The best order of 7 unequal parallel dipoles in a linear harmonic trap

7 classical particles move on the x axis: 5 of kind A (moment q = 1, trap energy 0.5x²) and 2 of kind B (moment q = 2, trap energy 0.5x²). A pair at distance r adds qq′/r³. Find the order in the ground state, and enclose its energy E₀.

Bounds, including the cost of other orders, are rounded outwards (lower ones down, upper ones up), and the closest rival's energy down and its slack up. Percentages come from the printed bounds.

Clusters first. Write each trap energy as kx²/2. The k total 7, so Lagrange's identity bounds the trap energy below by Σ_pairs kk′r²/14, and each pair can be minimized alone.
pair | number | energy | best r | minimum
AA | 10 | (1/14)r² + 1/r³ | 1.838 | 0.4024
AB | 10 | (1/14)r² + 2/r³ | 2.112 | 0.5309
BB | 1 | (1/14)r² + 4/r³ | 2.426 | 0.7005
So E₀ ≥ 10.03. The sum of a triple's three such pair energies has the minimum (certified as below) AAA 1.594 (×10), AAB 1.861 (×20), BAB 2.152 (×5). Each pair lies in 5 triples, and dividing the total by 5 gives E₀ ≥ 12.78. The 35 clusters of 4, divided by 10, give 15.31. The 21 clusters of 5, divided by 10, give 17.69.

In a fixed order each pair energy is convex in x′ − x, so it lies above its tangent at trial positions, a constant force 3qq′/r⁴. The particles then decouple. With G the net force on one from the others, minimizing kx²/2 − Gx gives E ≥ E_trial − Σ (kx − G)²/(2k) for that whole order. Take BAAAAAB at −3.04, −1.81, −0.89, 0, 0.89, 1.81, 3.04. For each later particle, a row gives the distance, the pair energy and the force on that particle.
B₁ | 1.23, 1.0748, 2.621 | 2.15, 0.2012, 0.281 | 3.04, 0.0712, 0.07 | 3.93, 0.0329, 0.025 | 4.85, 0.0175, 0.011 | 6.08, 0.0178, 0.009
A₂ | 0.92, 1.2842, 4.188 | 1.81, 0.1686, 0.28 | 2.7, 0.0508, 0.056 | 3.62, 0.0211, 0.017 | 4.85, 0.0175, 0.011
A₃ | 0.89, 1.4185, 4.781 | 1.78, 0.1773, 0.299 | 2.7, 0.0508, 0.056 | 3.93, 0.0329, 0.025
A₄ | 0.89, 1.4185, 4.781 | 1.81, 0.1686, 0.28 | 3.04, 0.0712, 0.07
A₅ | 0.92, 1.2842, 4.188 | 2.15, 0.2012, 0.281
A₆ | 1.23, 1.0748, 2.621
particle | G | kx | slack
B₁ | −3.017 | −3.04 | 0.000265
A₂ | −1.931 | −1.81 | 0.00732
A₃ | −0.692 | −0.89 | 0.0196
A₄ | 0 | 0 | 0
A₅ | 0.692 | 0.89 | 0.0196
A₆ | 1.931 | 1.81 | 0.00732
B₇ | 3.017 | 3.04 | 0.000265
The rows' pair energies sum to 1.4154 + 1.5422 + 1.6795 + 1.6583 + 1.4854 + 1.0748, and the trap adds 13.3098. The minimum for BAAAAAB is therefore in [22.111, 22.166].

trial for BAAAAAB | lower | upper | gap/E₀
equal spacing 1 from −3, matched to the equilibrium | −13 | 24 | 167%
equilibrium rounded to 0.1 | 21.31 | 22.20 | 4.0%
equilibrium rounded to 0.01 | 22.111 | 22.166 | 0.25%
equilibrium rounded to 0.001 | 22.16442 | 22.16469 | 0.0012%
Measured from the final upper bound, the cluster bounds leave 55%, 42%, 31% and 20%.

The closest rival, ABAAAAB, taken at −3.12, −1.93, −0.84, 0.04, 0.93, 1.85, 3.07, has the unbalanced forces −0.033, 0.135, −0.19, 0.259, −0.216, 0.0004, 0.045, so it can't go below its energy less its slack, 23.215 − 0.086 = 23.129. Certifying all 12 orders (up to reflection) at their equilibria, in interval arithmetic, took 0.02 s.
rank | order | spacings | E, at least
1 | BAAAAAB | 1.23, 0.93, 0.89, 0.89, 0.93, 1.23 | 22.16467
2 | ABAAAAB | 1.19, 1.08, 0.88, 0.88, 0.92, 1.22 | 23.21
3 | AAAAABB | 1.03, 0.92, 0.88, 0.88, 1.08, 1.41 | 23.35
4 | AABAAAB | 1.03, 1.07, 1.04, 0.88, 0.92, 1.22 | 23.75
5 | AAAABAB | 1.03, 0.92, 0.88, 1.04, 1.08, 1.22 | 23.79
6 | AAABAAB | 1.03, 0.92, 1.03, 1.03, 0.92, 1.22 | 23.93
7 | ABAAABA | 1.19, 1.08, 0.88, 0.88, 1.08, 1.19 | 24.27
8 | AABAABA | 1.02, 1.07, 1.03, 0.88, 1.08, 1.19 | 24.83
9 | AAAABBA | 1.03, 0.92, 0.88, 1.03, 1.25, 1.18 | 24.99
10 | AAABABA | 1.02, 0.92, 1.03, 1.03, 1.08, 1.18 | 25.03
11 | AABABAA | 1.02, 1.07, 1.03, 1.03, 1.07, 1.02 | 25.41
12 | AAABBAA | 1.02, 0.91, 1.03, 1.20, 1.06, 1.02 | 25.72
The first equilibrium's energy is at most 22.16468. So 22.16467 ≤ E₀ ≤ 22.16468, and the ground state is BAAAAAB. Any inequivalent order costs at least 1.0 more, about 4.5% of E₀.